Is there a gap in a qutrit chain with the moves 01 ↔ 20 and 02 ↔ 10?

Each site of an infinite chain has the states |0⟩, |1⟩, |2⟩, and H = Σhᵢ, where hᵢ acts on 2 consecutive sites as P₁ + P₂ + (1/2)P₃, with orthogonal projectors on
P₁: |01⟩ − 3|20⟩
P₂: |02⟩ − 3|10⟩
P₃: the span of |11⟩, |12⟩, |22⟩
Bound Δ, the infimum of the positive spectrum over all finite defects and domain walls between zero-energy states.

All bounds are rounded outwards (lower ones down, upper ones up). The percentage width comes from the printed bounds, as does the percentage after “at least”, which is rounded down.

The moves conserve the count N(1) + N(2). Up to period 3, the repeating pattern on which no term acts is 0.

Upper bounds. H maps a finite defect in such patterns only to other shapes and positions of it, and any positive level among these is at least Δ (z is the Bloch phase per step, tried at ±1). A search of hundreds of defects for low levels gave this example:
- …000 1 000… and …000 2 000… form a closed class, which travels in steps of 2. On it 10H = [[10,−3−3z⁻¹], [−3−3z,10]]. At z = 1 the lowest level is 2/5.

On 3 sites, h₁+h₂ splits the strings on which it acts into connected classes:
001 020 100 (and 1 more with this spectrum): [[1,−3,0], [−3,10,−3], [0,−3,9]]/10, eigenvalues 0, 7/10, 13/10
011 201 220 (and 1 more with this spectrum): [[6,−3,0], [−3,10,−3], [0,−3,14]]/10, characteristic polynomial (x − 1)(50x² − 100x + 33), eigenvalues (10 − √34)/10, 1, (10 + √34)/10
012 202 210: [[6,−3,0], [−3,10,−3], [0,−3,9]]/10, characteristic polynomial 200x³ − 500x² + 372x − 81, eigenvalues 0.391, 0.777, 1.33
021 101 120: [[1,−3,0], [−3,10,−3], [0,−3,14]]/10, characteristic polynomial 200x³ − 500x² + 292x − 1, eigenvalues 0.00344, 0.921, 1.58
111 (and 3 more with this spectrum): 1
121 (and 3 more with this spectrum): 1/2

A short certificate, checked exactly, is M = 0.87{h₁,h₂} + 0.13{h₂,h₃} + {h₁,h₃} + ΣᵢΣ_P aᵢ(P) g(P) Pᵢ ≥ 0, where h = Σg(P) P:
projector | g | a₁, a₂, a₃ | g − Σa
P₁ | 1 | 0.28, 0.29, 0.04 | 0.39
P₂ | 1 | 0.27, 0.29, 0.05 | 0.39
P₃ | 1/2 | −0.6, 0.6, 0.11 | 0.39
The anticommutators have total weight 1 at each distance up to 2, as in H², and farther terms commute and have products ≥ 0. So the translates of M add up to at most H² − 0.39H, and Δ ≥ 0.39.

Lower bounds. Let εₘ be the least nonzero level of m consecutive terms with open ends. Terms more than 1 apart commute, so their products are ≥ 0, and ‖h‖ ≤ 1. Squaring the block and adding its translates, as Knabe did, then gives Δ ≥ (mεₘ − 1)/(m − 1), which no length below makes positive. More flexibly, a semidefinite program makes Σᵢⱼhᵢhⱼ/(m − |i − j|) − γΣhᵢ/m + Y⊗1 − 1⊗Y ≥ 0 on the block, where Y acts on the excited states of m − 1 terms, within each class of strings that they connect. Over all translates Y cancels and only distant products are missing, so H² ≥ γH and Δ ≥ γ.
m | largest matrix | εₘ ≥ | in the class of | unknowns in Y | γ | seconds
2 | 3 | 0.00344 | 021 | 5 | fails (≈ −0.29) | 0.02
3 | 6 | 0.00346 | 0021 | 38 | 0.399999 | 0.1
4 | 10 | 0.00346 | 00021 | – | not run | 0.03
5 | 20 | 0.00346 | 000021 | – | not run | 0.07
6 | 35 | 0.00346 | 0000021 | – | not run | 0.2
7 | 70 | 0.00346 | 00000021 | – | not run | 0.6

What mattered at m = 3. Each version of that inequality is limited by a worst block state (uncertified), whose products at distance 0, 1, … add up to about the best γ, in units of its energy. With Y = 0 it has <1, 62, 38% of its energy on successive terms, whereas Y forces equal shares.
version | % of its energy in the leading parts of h | products by distance | γ
Y = 0 | P₃: 57, P₁: 38, P₂: 5 | 0.716, −1.064, 0.021 | none
no products beyond distance 1 | P₁: 50, P₂: 48, P₃: 2 | 0.990, −0.621 | 0.368
full | P₁: 50, P₂: 50 | 1.000, −0.600, ≈0 | 0.399999

So 0.399999 ≤ Δ ≤ 2/5, a width of under 0.001% of the upper bound. The level ε₇ ≤ 0.00347, with ≈0, ≈0, ≈0, ≈0, 1, 67, 32% of its energy on successive terms, lies at least 99% below Δ: the ends put it inside the bulk gap.